Weighted Anderson clusters for a spin-1 Heisenberg strip with three sites, one triangle and two squares per cell

Each cell n ∈ ℤ has spins aₙ, bₙ and cₙ of length 1 (ħ = 1), and

H = Σₙ [aₙ·bₙ + aₙ·cₙ + aₙ·bₙ₊₁ − 0.5 (bₙ·cₙ + bₙ·aₙ₊₁) + cₙ·aₙ₊₂].

Bound the ground-state energy per cell, e, by sharing each coupling among its copies in a finite cluster, equally and then optimally.

Gaps come from the printed, rounded bounds.

If the translates of K add up to H, then e is at least K's lowest level. All bounds are verified and rounded outwards. On the consecutive sites c₁, a₂, b₂, c₂, a₃, b₃ (written c₁…b₃), equal shares give

K = (1/2) (a₂·b₂ + a₃·b₃) + a₂·c₂ + a₂·b₃ − (1/2) (b₂·c₂ + b₂·a₃) + c₁·a₃.

The lowest sectors of K begin at −5.015 for total spin 0 (15 multiplets), −5.751 for 1 (36), −6.0525 for 2 (40) and −5.004 for 3 (29). So e ≥ −6.053.

The lowest multiplet has ⟨a₂·b₂⟩ = −1.05 and ⟨a₃·b₃⟩ = −0.47. To first order, moving part of a positive coupling to a copy with a higher mean raises the level. Optimizing and rounding gives

K = 0.25 a₂·b₂ + 0.75 a₃·b₃ + a₂·c₂ + a₂·b₃ − 0.5 b₂·c₂ − 0.5 b₂·a₃ + c₁·a₃.

The lowest sectors of K begin at −5.365 for total spin 0, −5.900 for 1, −5.998 for 2 and −4.823 for 3. So e ≥ −5.998. This cluster's −5.995 in the table below uses the shares before rounding.

Matrix-product states of bond dimension χ give e ≤ −4.505 (χ = 2), −4.730 (χ = 4), −4.922 (χ = 8), −4.949 (χ = 16) and −4.952 (χ = 32 to 48). For 6 of the 8 clusters tried, picked by their results, the table has the lower bound with equal shares, that level's total spin, and the bound with optimized shares. A gap is the distance to −4.952 as a fraction of |e| ≈ 4.952.

cluster | spins | states | equal shares | total spin | gap | optimized | gap | time
c₁…b₃ | 6 | 729 | −6.053 | 2 | 22% | −5.995 | 21% | 0.04 s
a₁…a₃ | 7 | 2187 | −5.967 | 1 | 20% | −5.602 | 13% | 0.1 s
b₁…b₃ | 7 | 2187 | −6.014 | 1 | 21% | −5.860 | 18% | 0.1 s
c₁…c₃ | 7 | 2187 | −5.680 | 2 | 15% | −5.663 | 14% | 0.1 s
a₁…b₃ | 8 | 6561 | −5.589 | 2 | 13% | −5.471 | 10% | 0.4 s
c₁…b₄ | 9 | 19683 | −5.291 | 3 | 6.8% | −5.187 | 4.7% | 1 s

So −5.187 ≤ e ≤ −4.952. The lower bound comes from the row c₁…b₄, whose shares are listed below. On a₁…a₃ optimizing gains 0.365. With the rest kept equal, reweighting aₙ·bₙ and aₙ·cₙ alone recovers 96% of the unrounded gain; bₙ·cₙ and bₙ·aₙ₊₁ alone, 4%.

On c₁…b₄, the rounded shares below, listed from left to right, prove e ≥ −5.187. At the optimum, some state of the lowest level gives all copies of a term one mean. The means are uncertified.

term | copies' means at equal shares | new shares | common mean at the optimum | trial state
aₙ·bₙ | −1.33, −0.99, −1.33 | 0.16, 0.62, 0.22 | −1.112 | −1.232
aₙ·cₙ | −1.20, −1.30 | 0.28, 0.72 | −1.265 | −1.221
aₙ·bₙ₊₁ | −1.27, −1.14 | 0.34, 0.66 | −1.091 | −1.178
bₙ·cₙ | 0.91, 0.92 | −0.25, −0.25 | 0.946 | 0.922
bₙ·aₙ₊₁ | −0.46, −0.49 | −0.22, −0.28 | −0.213 | −0.607
cₙ·aₙ₊₂ | −1.33, −1.47 | 0.83, 0.17 | −1.352 | −1.164

With coupling J on aₙ·bₙ, aₙ·cₙ, aₙ·bₙ₊₁ and cₙ·aₙ₊₂, the cluster c₁…b₃ has these rounded best shares. The upper bounds use χ ≤ 16.

J | equal-share bound | shares of aₙ·bₙ | e ≥ | e ≤
0.25 | −2.128 | 0.08, 0.17 | −2.081 | −1.688
0.5 | −3.379 | 0.15, 0.35 | −3.308 | −2.582
1.5 | −8.814 | 0.5, 1 | −8.768 | −7.354
2 | −11.606 | 0.75, 1.25 | −11.563 | −9.763